The dipole moment μ_z of methyl isocyanate from density matrices under an energy cap

Methyl isocyanate, C₂H₃NO, has the SMILES CN=C=O, whose order numbers its heavy atoms. The conformer taken has these (x, y, z) in Å and their images under x → −x: C1 (0, 0.03, 0.91), N2 (0, −0.50, −0.43), C3 (0, −0.12, −1.57), O4 (0, 0.12, −2.73), H on C1 (−0.89, 0.64, 1.10), H on C1 (0, −0.80, 1.62). Ĥ is the Coulomb Hamiltonian of 8 electrons (22 more are frozen) in 8 orbitals: 2a″² 11a′² 12a′² 3a″² of Hartree–Fock (RHF) in cc-pVDZ, and the lowest 4 of the 8 virtual combinations closest to the STO-3G space. Its rounded integrals define a finite-basis problem, not the continuum one. Energies are in mEh, with totals counted from E(RHF) = −206.806 Eh. The Fock levels are 2a″ −590 (32% on O4), 11a′ −581 (32% on O4), 12a′ −433 (54% on N2), 3a″ −415 (52% on N2), 13a′ 265 (55% on C3), 4a″ 313 (56% on C3), 14a′ 485 (35% on C3) and 15a′ 614. Percentages are uncertified weights of orbitals on atoms and, below, of vectors in excitations i → a of the RHF determinant (only the largest are listed).

ψ is the lowest of 900 ¹A′ states (in Cs), and A is the dipole moment μ_z, Σqz over all charges q, about the centre of nuclear charge (in D). Operators are projected on these states. Enclose ⟨A⟩ in ψ by semidefinite programs over the 583 elements of the one- and two-electron density matrices, given the electron number N, the spin S and an upper bound U on the energy. Bounds are rounded outwards. Widths are taken from the printed bounds; other table entries, intermediate steps and diagnostics use unrounded values.

The one-electron matrix of A has the rounded eigenvalues −10.23, −5.89, −5.63, −1.08, 0.83, 1.36, 6.87, 6.93, and the frozen electrons add 7.96. Filling the unrounded ones from either end with 4 pairs gives A₋ = −37.7 ≤ A ≤ A₊ = 40. Shell by shell, RHF gives 7.958 (frozen electrons) − 2×1.345 (2a″) − 2×1.806 (11a′) + 2×0.127 (12a′) + 2×0.643 (3a″) ≈ 3.20. Every state has ⟨O†O⟩ ≥ 0 for O ~ aa (D), a†a† (Q) and a†a (G), and ⟨O†O + OO†⟩ ≥ 0 for aaa (T1) and a†aa (T2). For O ~ a†a that keep its spin and spatial symmetry, the eigenstate ψ also obeys 13 Brillouin equations ⟨[Ĥ, O]⟩ = 0 (B) and, being the lowest, stability, ⟨[O†, [Ĥ, O]]⟩ ≥ 0 (St). So ⟨A⟩ lies between the extremes of A over all density matrices that pass these tests and have ⟨Ĥ⟩ ≤ U; no gap is needed. With U = −46.90, from full CI, verified dual solutions give these intervals, whose widths are in units of 0.0297, the distance from RHF's 3.1971 to the uncertified true 3.2268:
conditions | largest block | seconds | energy ≥ | ⟨A⟩ | width
D and occupations ≤ 2 | 21 | 0.44 | −3066 | [−20.8, 31.9] | 1800
DQ | 21 | 0.57 | −178 | [−2.9, 9.3] | 410
DQG | 34 | 1.4 | −53.5 | [1.9, 4.5] | 88
DQG + B | 34 | 1.4 | −53.5 | [2.97, 3.47] | 17
DQG + T1 + T2 | 260 | 45 | −47.05 | [3.03, 3.42] | 13
DQG + T1 + T2 + B | 260 | 42 | −47.05 | [3.197, 3.256] | 2.0

B removes 81% of the DQG width. It cannot raise the energy bound, since the relaxed set is closed under orbital rotations. T1 and T2 take the distance from that bound to U from 6.6 to 0.15, for which a square-root law predicts a width of 2.6×√(0.15/6.6) ≈ 0.39; it is 0.39. Keeping occupations between 0 and 2, DQG + B gives [2.90, 3.63] without D, [2.89, 3.63] without Q and [−0.3, 5.9] without G.

On states of this N and S, with the squares O†O sorted by O's spin, the DQG certificates read, with rounded multipliers, A − 1.9 ⪰ 0.0986(U − Ĥ) + squares, whose mean in ψ includes 69% from singlet G, 14% from triplet G and 7.3% from singlet D; and 4.5 − A ⪰ 0.0981(U − Ĥ) + squares, whose mean in ψ includes 71% from singlet G, 11% from triplet G and 7.9% from singlet D. DQG's extreme one-electron density matrices (uncertified) differ most in:
element | of A | at the minimum | in ψ | at the maximum
12a′–13a′ | 3.26 | −0.065 | 0.017 | 0.099
3a″–4a″ | 3.38 | −0.072 | 8×10⁻⁵ | 0.076
12a′–15a′ | 0.84 | −0.039 | −0.003 | 0.024
11a′–15a′ | 1.09 | −0.024 | −3×10⁻⁵ | 0.025
The minimum has |⟨[Ĥ, O]⟩| = 130 for the rotation of 3a″ into 4a″, and a violated doublet T2 condition, led by a†(15a′) a(15a′) a(11a′). The maximum has |⟨[Ĥ, O]⟩| = 140 for the rotation of 3a″ into 4a″, and a violated doublet T2 condition, led by a†(15a′) a(15a′) a(11a′).

Looser caps give these intervals, beside the extremes over genuine states under the same cap:
cap U | all ¹A′ states (uncertified) | DQG | DQG + B | DQG + B + St
none | – | [−37.7, 40.0] | [−29.1, 32.4] | [−15.3, 19.1]
0 (RHF) | [−0.2, 6.7] | [−0.5, 6.9] | [2.2, 4.2] | [2.2, 4.2]
−44.6 (CISD) | [2.5, 4.0] | [1.7, 4.8] | [2.93, 3.52] | [2.93, 3.52]
−46.90 (full CI) | [3.17, 3.28] | [1.9, 4.5] | [2.97, 3.47] | [2.97, 3.47]

Under the RHF and CISD caps, DQG + B gives a narrower interval than perfect knowledge of which density matrices belong to states would. With no cap, B and St leave 44% of DQG's interval, and B alone 79%. ⟨A⟩ is positive, as DQG is the first to prove.